Two-dimensional He₂³⁺ at a bond length of 0.2 in a trap, odd in z: a lower bound from the local energy, built term by term

An electron moves in the xz plane around two fixed nuclei on the z axis: A, of charge 2, at z = −0.1, and B, of charge 2, at z = 0.1. Its distances are a from A, b from B and r from the origin. A harmonic trap of frequency 20 is centred on the origin. E is the lowest level that is odd in z. In atomic units, without the constant Coulomb energy between A and B,
  H = −∇²/2 + V, with V = −2/a − 2/b + 200r².
A large variational calculation gives E ≈ 16.9143 (computed). The task is to prove a lower bound without a basis set.

Use the elliptic coordinates λ = 5(a + b) and μ = 5(a − b), and let p = λ² − μ², so that λ ≥ 1, −1 ≤ μ ≤ 1 and V = 2(−1 + λ² + μ²) − 40λ/p. The lowest state is unique and has no nodes beyond those that its symmetry forces, so it is χ times a function of λ and μ that is even in μ, where χ = z. As ∇²χ = 0, ∇²(χf) = χΔf, where Δf = ∇²f + 2∇χ·∇f/χ. Then
  |∇λ|² = 100(λ² − 1)/p, |∇μ|² = 100(1 − μ²)/p, ∇λ·∇μ = 0, Δλ = 300λ/p − 200/(λp), Δμ = 200/(μp) − 300μ/p.

The local energy of φ = χ exp(−S) is
  W = Hφ/φ = V + ΔS/2 − |∇S|²/2.
For any state ψ of this form, integration by parts gives ⟨ψ|H − W|ψ⟩ = ∫|∇ψ − ψ∇φ/φ|²/2 ≥ 0, so E ≥ inf W (Barta's inequality). Here S must be finite inside the region. It may have cusps, but no kink across a line, which would add a delta function to W. W is concave in the coefficients of S, so optimizing them is a convex problem with one constraint for each configuration, and only a few constraints are active. Adding a multiple of f to S changes W at the rate Δf/2 − ∇S·∇f. It can raise the best bound by at most its coefficient times the sum of these rates, weighted by the active constraints' Lagrange multipliers. Limits are for ε → 0⁺. Where W diverges, the constraint is that its leading coefficient is not negative, and the rates are those of that coefficient. The rates use the printed coefficients. Multipliers and optimized values are only computed. The multipliers add up to 1, apart from those where W diverges, and negligible ones are left out. “Proved” means that W ≥ the bound, with its denominators cleared, was verified rigorously for all configurations by Bernstein subdivision. Proved bounds are rounded down, and the gaps and their percentages come from the bounds and E as printed.

Start with S = αλ, for which
  W = −100α/(λp) − 50α²(λ² − 1)/p + 2(−1 + λ² + μ²) + 10(15α − 4)λ/p.
With α = 0.94, E ≥ 6.8 is proved, which leaves a gap of 10 to the computed E.
At the optimum, the active constraints are:
  (1) λ = 2.9, μ = 0 (in the midplane): multiplier 0.59
  (2) λ = 1, μ = 0 (between A and B, in the midplane): W = 50α − 40, multiplier 0.41
Constraint (1) lies on μ = 0, where
  W = −100α/λ³ − 50α²(λ² − 1)/λ² + 10(15α − 4)/λ + 2(λ² − 1).

Each new term comes from a scan of simple ones, with constants sized from the variational wave function. Every candidate in turn is added, with all the coefficients roughly optimized, and one is picked by how much of the gap it closes, with a penalty for a long Δf. The other candidates shown are sampled afterwards, favouring those that gain, but leaving out any that beat it or nearly tie. Pairs of the candidates shown are tried too, though some may be skipped. A pair is kept only if it looks clearly better than those tried that include the term picked and have no tiny coefficient. The search also tries dropping a term that it added earlier, or changing any constant in it. These tries are reported only when they are adopted.

Round 1. About 40 candidates are tried for a term βf, including these:
  f = ln(λ), Δf = 100(2 − 1/λ²)/p.
  f = μ⁴/λ, Δf = 500(4μ²/λ − 5μ⁴/λ)/p.
  f = μ², Δf = 200(3 − 4μ²)/p.
  f = 1/(4 + μ) + 1/(4 − μ), Δf = 4800(21μ² − 16)/((λ² − μ²)(μ² − 16)³).
  f = ln(2 + λ²μ²), Δf = 200(6 + λ²μ²)/(2 + λ²μ²)².
With all the coefficients optimized again:
  f | rates at (1), (2) | weighted sum | best β | bound
  ln(λ) | −17, 50 | 10 | 0.27 | 8.5
  μ⁴/λ | 0, 0 | 0 | no gain (meaning under about 1% of what is left to gain)
  μ² | 36, 300 | 140 | 0.026 | 10.5
  1/(4 + μ) + 1/(4 − μ) | 1.1, 9.4 | 4.5 | 0.80 | 10.3
  ln(2 + λ²μ²) | 150, 150 | 150 | 0.066 | 9.6
Keep μ², so that S = αλ + βμ².
With β = 0.026 and α = 0.86, E ≥ 10.2 is proved, which leaves a gap of 6.7.
At the optimum, the active constraints are:
  (1) λ = 2.8, μ = 0 (in the midplane): W = −4275α²/98 + 33625α/686 + 1875β/49 − 106/175, multiplier 0.97
  (2) λ = 1, μ = 0 (between A and B, in the midplane): W = 50α + 300β − 40, multiplier 0.03
  (3) λ = 1 + ε, μ = 1 (at B): εW → 25α − 50β − 20, multiplier 0.92

Round 2. About 40 candidates are tried for a term γf, including these:
  f = ln(λ).
  f = 1/(1 + λ + μ) + 1/(1 + λ − μ), Δf = (200/(λ(1 + λ + μ)²) − 200/(μ(1 + λ + μ)²) + 300(μ − λ)/(1 + λ + μ)² + 200(λ² − μ²)/(1 + λ + μ)³ + 200/(λ(1 + λ − μ)²) + 200/(μ(1 + λ − μ)²) − 300(λ + μ)/(1 + λ − μ)² + 200(λ² − μ²)/(1 + λ − μ)³)/p.
  f = μ⁴, Δf = 400(5μ² − 6μ⁴)/p.
  f = μ²/λ², Δf = 200(3/λ² − μ²/λ⁴ − 4μ²/λ²)/p.
  f = ln(20 + λ² − μ²), Δf = (400(λ² − μ² − λ⁴ + μ⁴)/(20 + λ² − μ²)² − 400(3 − 2λ² − 2μ²)/(20 + λ² − μ²))/p.
With all the coefficients optimized again:
  f | rates at (1), (2), (3) | weighted sum | best γ | bound
  ln(λ) | −15, 50, 25 | 10 | 0.15 | 11.3
  1/(1 + λ + μ) + 1/(1 + λ − μ) | 8.2, 50, −50 | −37 | −0.041 | 10.7
  μ⁴ | 0, 0, −100 | −92 | −0.0016 | 10.6
  μ²/λ² | 4.9, 300, −100 | −78 | −0.040 | 10.8
  ln(20 + λ² − μ²) | −5.2, −9.5, 5 | −0.73 | −0.26 | 10.6
Keep ln(λ), so that S = αλ + βμ² + γ ln(λ).
With γ = 0.15, β = 0.03 and α = 0.71, E ≥ 11.1 is proved, which leaves a gap of 5.8.
At the optimum, the active constraints are:
  (1) λ = 2.5, μ = 0 (in the midplane): multiplier 0.64
  (2) λ = 2.5, μ = 1 (on the axis, 0.15 from B): multiplier 0.36
  (3) λ = 1 + ε, μ = 1 (at B): εW → 25α − 50β + 25γ − 20, multiplier 0.48
Constraint (2) lies on μ = 1, where
  W = −50γ/λ² + 2λ² − 100γ/(λ²(λ² − 1)) − 100α/(λ(λ² − 1)) + 50(3γ − 2β)/(λ² − 1) + 10(15α − 4)λ/(λ² − 1) − 50(γ/λ + α)².

Round 3. About 35 candidates are tried for a term δf, including these:
  f = μ²/λ².
  f = ln(3 + λ), Δf = (−200/(λ(3 + λ)) + 300λ/(3 + λ) − 100(λ² − 1)/(3 + λ)²)/p.
  f = λ², Δf = 200(4λ² − 3)/p.
  f = λ/(10 + λ), Δf = (−200/(λ(10 + λ)) + 300λ/(10 + λ) + 100(4 − 5λ²)/(10 + λ)² + 200(λ³ − λ)/(10 + λ)³)/p.
  f = ln(2 − μ²), Δf = (200(4μ² − 3)/(2 − μ²) + 400(μ⁴ − μ²)/(2 − μ²)²)/p.
With all the coefficients optimized again:
  f | rates at (1), (2), (3) | weighted sum | best δ | bound
  μ²/λ² | 7.7, 6.3, −100 | −41 | no gain
  ln(3 + λ) | −3.4, −4.1, 6.3 | −0.63 | −7.8 | 15.9
  λ² | 29, 34, 50 | 55 | 0.099 | 16.5
  λ/(10 + λ) | −1.14, −1.36, 2.07 | −0.23 | −22 | 16.2
  ln(2 − μ²) | −24, 19, 50 | 15 | 0.0063 | 11.3
Keep λ², so that S = αλ + βμ² + γ ln(λ) + δλ².
With δ = 0.0988, γ = 0.623, β = 0.0413 and α = 0.062, E ≥ 16.5 is proved, which leaves a gap of 0.41.
At the optimum, the active constraints are:
  (1) λ = 2.32, μ = 1 (on the axis, 0.13 from B): multiplier 0.87
  (2) λ = 1, μ = 0 (between A and B, in the midplane): W = 50α + 300β + 50γ + 100δ − 40, multiplier 0.11
  (3) λ = 10, μ = 1 (on the axis, 0.90 from B): multiplier 0.02
  (4) λ = 1 + ε, μ = 1 (at B): εW → 25α − 50β + 25γ + 50δ − 20, multiplier 0.26

Round 4. About 30 candidates are tried for a term ηf, including these:
  f = 1/(1 + λ + μ) + 1/(1 + λ − μ).
  f = ln(2 + μ²), Δf = (200(3 − 4μ²)/(2 + μ²) + 400(μ⁴ − μ²)/(2 + μ²)²)/p.
  f = 1/(3 + λ + μ) + 1/(3 + λ − μ), Δf = (200/(λ(3 + λ + μ)²) − 200/(μ(3 + λ + μ)²) + 300(μ − λ)/(3 + λ + μ)² + 200(λ² − μ²)/(3 + λ + μ)³ + 200/(λ(3 + λ − μ)²) + 200/(μ(3 + λ − μ)²) − 300(λ + μ)/(3 + λ − μ)² + 200(λ² − μ²)/(3 + λ − μ)³)/p.
  f = ln(20 + λ² − μ²).
With all the coefficients optimized again:
  f | rates at (1), (2), (3), (4) | weighted sum | best η | bound
  1/(1 + λ + μ) + 1/(1 + λ − μ) | 10, 50, 3.5, −50 | 1.3 | no gain
  ln(2 + μ²) | −7.6, 150, −0.34, −17 | 5.5 | 0.021 | 16.59
  1/(3 + λ + μ) + 1/(3 + λ − μ) | 2.0, 3.1, 2.4, −5.6 | 0.67 | no gain
  ln(20 + λ² − μ²) | 1.5, −9.5, −33, 5 | 0.9 | 0.37 | 16.69
Keep ln(20 + λ² − μ²), so that S = αλ + βμ² + γ ln(λ) + δλ² + η ln(20 + λ² − μ²).
With η = 0.4, δ = 0.099, γ = 0.694, β = 0.06125 and α = −0.0495, E ≥ 16.69 is proved, which leaves a gap of 0.22.

In all, S = −0.0495λ + 0.06125μ² + 0.694 ln(λ) + 0.099λ² + 0.4 ln(20 + λ² − μ²)
gives E ≥ 16.69. The gap is 2.2% of the first one. Optimized, all the terms give 16.69, and leaving out one that was added earlier would give:
  without μ²: 15.24
  without ln(λ): 11.7
  without λ²: 12.9